Two equal rooms joined by two doors

The hard box 0 < x < 8, 0 < y < 9 has a thin hard wall at x = 4, open for 0 < y < 3 and 4 < y < 9. Bound the lowest levels of the continuum −∇².

Bounds, including those on the lowest level's shift, are rounded outwards (lower ones down, upper ones up). Gaps and the shift come from the printed numbers.

Without the wall, the first levels are 145π²/5184 = 0.2761 and 337π²/5184 = 0.6416. With the doors shut, the first is 97π²/1296 = 0.738697. At energy E, the mode sin qy with q = mπ/9 has κ = √(q² − E), and with unit value at the wall and zero at both ends, its slope drops there by D = 2κ coth 4κ.

Weinstein's method lowers the levels by relaxing ψ = 0 on the wall to the single condition ∫gψ dy = 0. Take g = 7 on (3, 3.25), 4 on (3.25, 3.75) and 12 on (3.75, 4), so that G = ∫g sin qy dy = [7 cos(3q) − 3 cos(13q/4) + 8 cos(15q/4) − 12 cos(4q)]/q. At E = 0.405:

m | κ | D | G | G²/D ≤
1 | 0.53212i | −0.6638 | 6.357 | −60.87
2 | 0.2870 | 0.7025 | 3.977 | 22.52
3 | 0.83164 | 1.668 | −3.590 | 7.73
4 | 1.243 | 2.486 | −5.852 | 13.78
5 | 1.625 | 3.250 | −0.242 | 0.02
6 | 1.9954 | 3.991 | 4.967 | 6.19
7 | 2.359 | 4.718 | 2.992 | 1.90
8 | 2.719 | 5.438 | −2.422 | 1.08
9 | 3.0765 | 6.153 | −3.572 | 2.08
10 | 3.432 | 6.864 | 0.091 | 0.01

The later terms add at most 5.24, for a total of at most −0.32. A negative total means that the constraint removes the one level below E, so λ₁ ≥ 0.405. From above, let ψ solve −∇²ψ = Eψ in each room. Across the doors it is piecewise linear, with 0 at the ends and 1 at 1.5, 2 at 2.5, 4 at 4.5 and 6 at 6.5. Its transform is F = [−1/3 sin(3q/2) + 5 sin(5q/2) − 4 sin(3q) − 8 sin(4q) + 7 sin(9q/2) + 17/5 sin(13q/2)]/q². At E = 0.422:

m | κ | D | F | F²D ≤
1 | 0.54786i | −0.7833 | 15.803 | −195.6
2 | 0.2557 | 0.6633 | −10.081 | 67.5
3 | 0.8214 | 1.647 | 3.461 | 19.8
4 | 1.236 | 2.472 | 3.986 | 39.3
5 | 1.620 | 3.240 | −0.899 | 2.7
6 | 1.991 | 3.982 | −1.8953 | 14.4
7 | 2.3555 | 4.711 | −1.511 | 10.8
8 | 2.716 | 5.432 | 0.735 | 3.0
9 | 3.0737 | 6.147 | 1.594 | 15.7
10 | 3.4297 | 6.859 | −0.254 | 0.5

The later terms add at most 20.3, for a total of at most −1.6. This has the sign of ∫|∇ψ|² − Eψ², so λ₁ ≤ 0.422. With several functions of each kind the sums become matrices, whose negative eigenvalues count the levels. The first row below starts afresh, with a constant g on each piece of wall and a single hat function in each door, and later rows subdivide these, most finely near the wall's tips. Levels that the first row already fixes to within 0.05% are left out.

functions g, ψ | λ₁ | λ₂ | λ₃ | λ₅ | λ₁'s gap/shift | time
1, 2 | 0.400 to 0.454 | 0.7333 to 0.7387 | 0.738 to 0.804 | 1.27 to 1.45 | 16% | 0.1 s
4, 6 | 0.405 to 0.417 | 0.7386 to 0.7387 | 0.746 to 0.765 | 1.304 to 1.387 | 3.6% | 0.1 s
8, 14 | 0.4077 to 0.4100 | 0.7386 to 0.7387 | 0.7497 to 0.7533 | 1.307 to 1.316 | 0.70% | 0.2 s
18, 30 | 0.40847 to 0.40870 | 0.7386 to 0.7387 | 0.7508 to 0.7512 | 1.307 to 1.309 | 0.070% | 0.3 s

The shift of λ₁ from the shut room is 0.3299 to 0.3303, and the table divides by the first. This shift is also the splitting from the lowest odd state, since that ignores the doors.